Proving the ground-state spin of two spin-3/2 ions bridged by a radical ligand as the crystal field varies

The cluster has seven orbitals and seven electrons, with model parameters in eV:
- ions A and B: orbitals d₁, d₂ and d₃ at ε = −10.3; U = 5, J = 0.8
- ligand L: orbital π at ε = −0.5; U = 3
Each atom has Σ εᵢnᵢ + U Σ nᵢ↑nᵢ↓, plus Kanamori's (U − 5J/2)nᵢnⱼ − 2J Sᵢ·Sⱼ + J(c†ᵢ↑c†ᵢ↓cⱼ↓cⱼ↑ + h.c.) for each pair of its orbitals. The hopping −t Σσ (c†ᵢσ cⱼσ + h.c.) has t = 0.5 for A(d₁)–L(π) and B(d₁)–L(π); t = 0.1 for A(d₁)–B(d₁).

Let H(λ) be this Hamiltonian with λ eV added to the levels of A(d₁) and B(d₁). E(S) is the finite model's lowest energy with seven electrons and total spin S. Which spin is lowest at each point of 2 ≤ λ ≤ 4?

Lower bounds are rounded down (after a tiny safety margin that can shift even round values), intervals where the spin is proved are rounded inwards, and those that contain a crossing outwards. Percentages come from the printed intervals.

Values on a grid prove nothing in between, but each E is a minimum of functions linear in λ, and so is concave. It therefore lies above the chord through any two lower bounds, between their points, and below the straight line ⟨H(λ)⟩ of any one trial state, whose slope is that state's occupation of the raised orbitals. The lower bounds below come from verified Cholesky factorizations (the numbers of multiplets are 784 for S = 1/2, 392 for S = 3/2 and 48 for S = 5/2; 1.8 s in all), and the lines from the lowest state at each point, rounded upwards.

λ | E(1/2) ≥ | line above E(1/2) | E(3/2) ≥ | line above E(3/2) | E(5/2) ≥ | line above E(5/2) | other spins ≥
2 | −42.8817 | −46.9052 + 2.0119λ | −42.9156 | −46.9451 + 2.0148λ | −42.9488 | −46.9845 + 2.0179λ | −42.7001
3 | −40.8783 | −44.1302 + 1.084λ | −40.9097 | −46.9021 + 1.9975λ | −40.9411 | −46.9354 + 1.9982λ | −40.7001
3.1 | −40.7703 | −44.1083 + 1.0769λ | −40.7554 | −44.0689 + 1.069λ | −40.7414 | −46.9296 + 1.9963λ | −40.5001
3.135 | −40.7327 | −44.1009 + 1.0745λ | −40.7295 | −41.209 + 0.153λ | −40.6715 | −46.9276 + 1.9956λ | −40.4301
3.15 | −40.7165 | −44.0977 + 1.0735λ | −40.7272 | −41.2043 + 0.1515λ | −40.6416 | −46.9267 + 1.9953λ | −40.4001
3.2 | −40.6977 | −41.126 + 0.1339λ | −40.7197 | −41.1888 + 0.1466λ | −40.5419 | −46.9236 + 1.9944λ | −40.3001
3.5 | −40.6611 | −41.0504 + 0.1113λ | −40.6797 | −41.1046 + 0.1215λ | −40.1899 | −43.9071 + 1.0621λ | −39.7001
4 | −40.6127 | −40.9493 + 0.0842λ | −40.6270 | −40.992 + 0.0913λ | −39.6632 | −43.8466 + 1.0459λ | −38.7001

The lines above E(5/2) from λ = 2 and 3 meet at λ ≈ 2.4924, at a height of −41.9551. The nearest rival chord, under E(3/2), is at −41.9279 there and clears both ends too, so S = 5/2 on that whole interval. Between λ = 3 and 3.1, the chord under E(1/2) minus the line −46.9354 + 1.9982λ above E(5/2) goes from 0.0625 to −0.02932, which gives S = 5/2 from 3 up to 3.068. Between λ = 3.135 and 3.15, the chord under E(3/2) minus the line −44.1009 + 1.0745λ above E(1/2) goes from 0.0028425 to −0.010975, which gives S = 1/2 from 3.135 up to 3.13808. Between λ = 3.15 and 3.135, the chord under E(1/2) minus the line −41.2043 + 0.1515λ above E(3/2) goes from 0.010575 to −0.0033525, which gives S = 3/2 from 3.15 down to 3.13862. The points were chosen one at a time, each near the middle of a long stretch that was still open. Using every interval's chords and the lines from its two ends, they decide this much:

point added | proved | share of the range left open
2 and 4 | S = 5/2 on (2, 2.03); S = 3/2 on (3.99, 4) | 98%
3 | S = 5/2 on (2, 3.01); S = 3/2 on (3.92, 4) | 46%
3.5 | S = 5/2 on (2, 3.02); S = 3/2 on (3.45, 4) | 22%
3.2 | S = 5/2 on (2, 3.02); S = 3/2 on (3.18, 4) | 8.0%
3.1 | S = 5/2 on (2, 3.068); S = 1/2 on (3.069, 3.12); S = 3/2 on (3.163, 4) | 2.2%
3.15 | S = 5/2 on (2, 3.068); S = 1/2 on (3.069, 3.128); S = 3/2 on (3.139, 4) | 0.60%
3.135 | S = 5/2 on (2, 3.06809); S = 1/2 on (3.0689, 3.13808); S = 3/2 on (3.13862, 4) | 0.068%

The sextet and the doublet cross somewhere in 3.06809 ≤ λ ≤ 3.06890. At λ = 3.1 their lines' slopes are 1.9963 and 1.0769, so raising λ favours the doublet. The doublet and the quartet cross somewhere in 3.13808 ≤ λ ≤ 3.13862. At λ = 3.135 their lines' slopes are 1.0745 and 0.153, so raising λ favours the quartet.